A particle in a polyiamond of 16 triangles

▲A ▼B ▲C ▼D ▲E ▼F ··
▼G ▲H ▼I ▲J ▼K ▲L ▼M
·· ·· ·· ▼N ▲O ▼P ··

These equilateral triangles of side 1 are joined along their common edges. Bound the lowest eigenvalue λ₁ of the continuum −∇² with hard walls. Then enclose the next levels.

Bounds are rounded outwards (lower ones down, upper ones up), and the tabulated levels μ are rounded down. Gaps and ratios come from the printed bounds.

The area is 4√3, so Faber–Krahn gives λ₁ ≥ 2.622. Along the three lattice directions, chord lengths ℓ are at most (4, 3, 3) in J and K; (3, 3, 3) in E; (4, 3, 2) in I and L. Each chord costs at least π²/ℓ², |∇ψ|² is 2/3 of the three squared derivatives' sum, and no triangle, listed or not, has a smaller Σ1/ℓ² than the first, so λ₁ ≥ (2π²/3)(1/16 + 1/9 + 1/9) ≥ 1.873.

Crouzeix–Raviart functions are linear on each triangle and match only at edge midpoints. Their lowest level μ obeys μu = 16u − 4s, where s sums u over the other edges of an edge's two triangles. By Collatz–Wielandt, the largest s/u for any positive u on the 18 inner edges bounds μ from below:

edge | u | s | s/u ≤
AB | 18 | 12 + 45 = 57 | 3.167
AG | 12 | 18 + 21 = 39 | 3.250
BC | 45 | 18 + 53 + 74 = 145 | 3.223
CD | 53 | 45 + 74 + 54 = 173 | 3.265
CI | 74 | 45 + 53 + 56 + 88 = 242 | 3.271
DE | 54 | 53 + 42 + 82 = 177 | 3.278
EF | 42 | 54 + 82 = 136 | 3.239
EK | 82 | 54 + 42 + 95 + 78 = 269 | 3.281
GH | 21 | 12 + 56 = 68 | 3.239
HI | 56 | 74 + 21 + 88 = 183 | 3.268
IJ | 88 | 74 + 56 + 95 + 64 = 289 | 3.285
JK | 95 | 82 + 88 + 64 + 78 = 312 | 3.285
JN | 64 | 88 + 95 + 26 = 209 | 3.266
KL | 78 | 82 + 95 + 37 + 42 = 256 | 3.283
LM | 37 | 78 + 42 = 120 | 3.244
LP | 42 | 78 + 37 + 21 = 136 | 3.239
NO | 26 | 64 + 21 = 85 | 3.270
OP | 21 | 42 + 26 = 68 | 3.239

So μ ≥ 16 − 4×312/95 = 272/95, from JK. Liu's bound 1/λ₁ ≤ 1/μ + (0.1893h)² allows for what such functions miss on triangles of side h. With h = 1 it gives λ₁ ≥ 2.596. From above, take a continuous piecewise linear ψ with these values on the lattice with h = 1/2, where dots lie on the wall:

     ·   ·   ·   ·   ·   ·   ·
   ·   5   9  11  10   5   ·
 ·   4  10  15  17  13   ·   ·   ·
   ·   5  10  15  17  11   4   ·
     ·   ·   ·  11  12   7   ·
               ·   6   5   ·
                 ·   ·   ·

With Σψ² = 2302 and Σψψ′ = 5393 over neighbouring pairs, λ₁ ≤ 32(6906 − 5393)/(6906 + 5393) ≤ 3.937. On finer meshes, the same two methods give:

h | edges | μ | lower | upper | gap/upper | time
1/2 | 84 | 3.3053 | 3.210 | 3.930 | 18% | 7 ms
1/4 | 360 | 3.450 | 3.423 | 3.660 | 6.5% | 10 ms
1/8 | 1488 | 3.503 | 3.496 | 3.579 | 2.3% | 30 ms
1/16 | 6048 | 3.52376 | 3.522 | 3.552 | 0.84% | 0.3 s (also bounding λ₂ to λ₉)

The finest mesh also proves λ₂ ≥ ρ = 6.25. For a normalized trial state u of energy Λ < ρ and a field σ with div σ = −Λu, let η² = ∫|σ − ∇u|². Lehmann–Goerisch gives 1/λ₁ ≤ 1/Λ + ρη²/(Λ²(ρ − Λ)).

degree | triangles | η² | lower | upper Λ | gap/upper | time
2 | 64 | 0.050 | 3.45 | 3.573 | 3.4% | 9 ms
4 | 64 | 0.012 | 3.516 | 3.5443 | 0.80% | 10 ms
2 | 120, graded | 0.0086 | 3.524 | 3.5447 | 0.58% | 20 ms
4 | 176, graded | 5.8×10⁻⁵ | 3.53669 | 3.536831 | 0.0040% | 30 ms

With λ₆ ≥ 15.7 and five trial states of degree 4, the matrix form of the same bound gives:

level | Liu, h = 1/16 | lower | upper | upper over λ₁'s
2 | 6.253 | 6.27012 | 6.27029 | 1.77
3 | 9.260 | 9.28356 | 9.28371 | 2.62
4 | 11.89 | 11.9729 | 11.9750 | 3.39
5 | 14.47 | 14.5355 | 14.5382 | 4.11